Ground-state energy in 8 dimensions of jellium with the Coulomb repulsion 1/r

Identical classical particles lie in 8 dimensions at mean density 1, with the pair energy v(r) = 1/r. A uniform neutralizing background removes the k = 0 Fourier component. Bound e₀, the infimum of the energy per particle e over all periodic configurations, with any cell and any number of particles in it.

Bounds are rounded outwards (lower ones down, upper ones up). Gaps come from the printed bounds, and shares of the slack are rounded so that they add up.

The potential is a mixture of Gaussians, v = ∫ exp(−τr²) dμ with dμ = τ^(−1/2) dτ/√π. Each is positive and has a positive transform, so it contributes at least the larger of 0 and [(π/τ)⁴ − 1]/2, before the background is subtracted. So split v at τ = π into the narrow part s = erfc(√π r)/r and the wide part w, with ŵ(k) = ∫₀^π (π/τ)⁴ exp(−π²k²/τ) dμ. Poisson summation gives
e = b + ½ Σ n s(r) + ½ Σ m ŵ(k),
where n is the mean number of partners at distance r, m ≥ 0 is the Bragg intensity at |k| > 0 (1 for each reciprocal vector of a lattice), and transforms use exp(−2πik·x). Both sums are nonnegative, as in Onsager's argument, so e₀ ≥ b = [−ŝ(0) − w(0)]/2 = (−2/7 − 2)/2 = −8/7.

Crystals, with both sums taken over all shells and their tails bounded:
crystal | first two r (n) | ½ Σ n s | first two k (m) | ½ Σ m ŵ | e, at most
E₈ | 1.414 (240), 2 (2160) | 0.03362 | 1.414 (240), 2 (2160) | 0.05386 | −1.05537
D₈* | 1.091 (16), 1.542 (368) | 0.05948 | 1.297 (112), 1.834 (1136) | 0.08887 | −0.99450
D₈ | 1.297 (112), 1.834 (1136) | 0.05105 | 1.091 (16), 1.542 (368) | 0.12069 | −0.97111
A₈* | 1.082 (18), 1.431 (72) | 0.06924 | 1.233 (72), 1.743 (756) | 0.11225 | −0.96136
A₈ | 1.233 (72), 1.743 (756) | 0.06118 | 1.082 (18), 1.431 (72) | 0.14412 | −0.93755
ℤ⁸ | 1 (16), 1.414 (112) | 0.11505 | 1 (16), 1.414 (112) | 0.27300 | −0.75480
Carried to more digits, the first has e ≤ −1.05537684.

The sums can't both be small. For any radial Schwartz function g, Σ n g(r) − Σ m ĝ(k) = ĝ(0) − g(0), so g ≤ s and ĝ ≥ −ŵ give Cohn and Kumar's bound e₀ ≥ b + [ĝ(0) − g(0)]/2. One shell, the same in r and k, satisfies this identity for every cubic in x = πr² times e⁻ˣ if x² − 9x + 15 = 0 and n = m = eˣ/((1/2)x − 1). The larger root is x = 6.791, so r = 1.4703 and n = 371.5. A cubic can thus gain at most (371.5/2)(0.0001553 + 0.0002407), which rounds up to 0.0736. With x = πr² and y = πk², the transform takes x, x², x³ times e⁻ˣ to 4 − y, 20 − 10y + y², 120 − 90y + 18y² − y³ times e⁻ʸ. So
g = (−0.128 − 0.00448x + 0.0217x² − 0.00225x³) e⁻ˣ has
ĝ = (0.01808 − 0.01002y − 0.0188y² + 0.00225y³) e⁻ʸ.
Interval arithmetic proves both inequalities for this pair, which gains 0.07304: e₀ ≥ −1.070.

Optimized polynomials, verified in the same way. Gaps are relative to the correlation energy, 1.055, by which the upper bound undercuts the 0 of uncorrelated particles. The shells (uncertified) are the first with a weight over 0.001 in the relaxed optimum, the cheapest n, m ≥ 0 that obey Poisson's formula to that degree. No configuration need have them.
degree | r (n) | k (m) | lower bound | gap | seconds
3 | 1.47 (372) | 1.47 (372) | −1.0693 | 1.3% | 0.1
7 | 1.425 (262), 2.075 (3546) | 1.425 (262), 2.075 (3546) | −1.05796 | 0.24% | 0.2
11 | 1.417 (245), 2.02 (2488) | 1.417 (245), 2.02 (2488) | −1.055984 | 0.058% | 0.4
19 | 1.414 (240), 2.002 (2187) | 1.414 (240), 2.002 (2187) | −1.0554223 | 0.0043% | 0.4
31 | 1.414 (240), 2 (2161) | 1.414 (240), 2 (2161) | −1.05537861 | 0.00017% | 0.6
So −1.05537861 ≤ e₀ ≤ −1.05537684. Cohn, Kumar, Miller, Radchenko and Viazovska proved the E₈ lattice optimal for every Gaussian, so it is the true ground state here.

On the E₈ crystal, the slack n (s − g)/2 or m (ŵ + ĝ)/2 of the last g is shared as under 0.1% at r = 1.414, 0.1% at r = 2, 0.2% at r = 2.449, under 0.1% at k = 1.414, under 0.1% at k = 2, 0.2% at k = 2.449 and 99.5% farther out.

With the g of degree 31, Σ n (s − g) is at most twice the gap of 1.77×10⁻⁶ in any configuration at least as good as the best crystal here. For r ≤ 1.15, s − g ≥ 0.0021, so a particle averages at most 0.0017 partners there, where an ideal gas has 12. For r ≤ 1.25, s − g ≥ 0.00044, so a particle averages at most 0.0081 partners there, where an ideal gas has 24. For 1.55 ≤ r ≤ 1.75, s − g ≥ 1.4×10⁻⁵, so a particle averages at most 0.26 partners there, where an ideal gas has 222.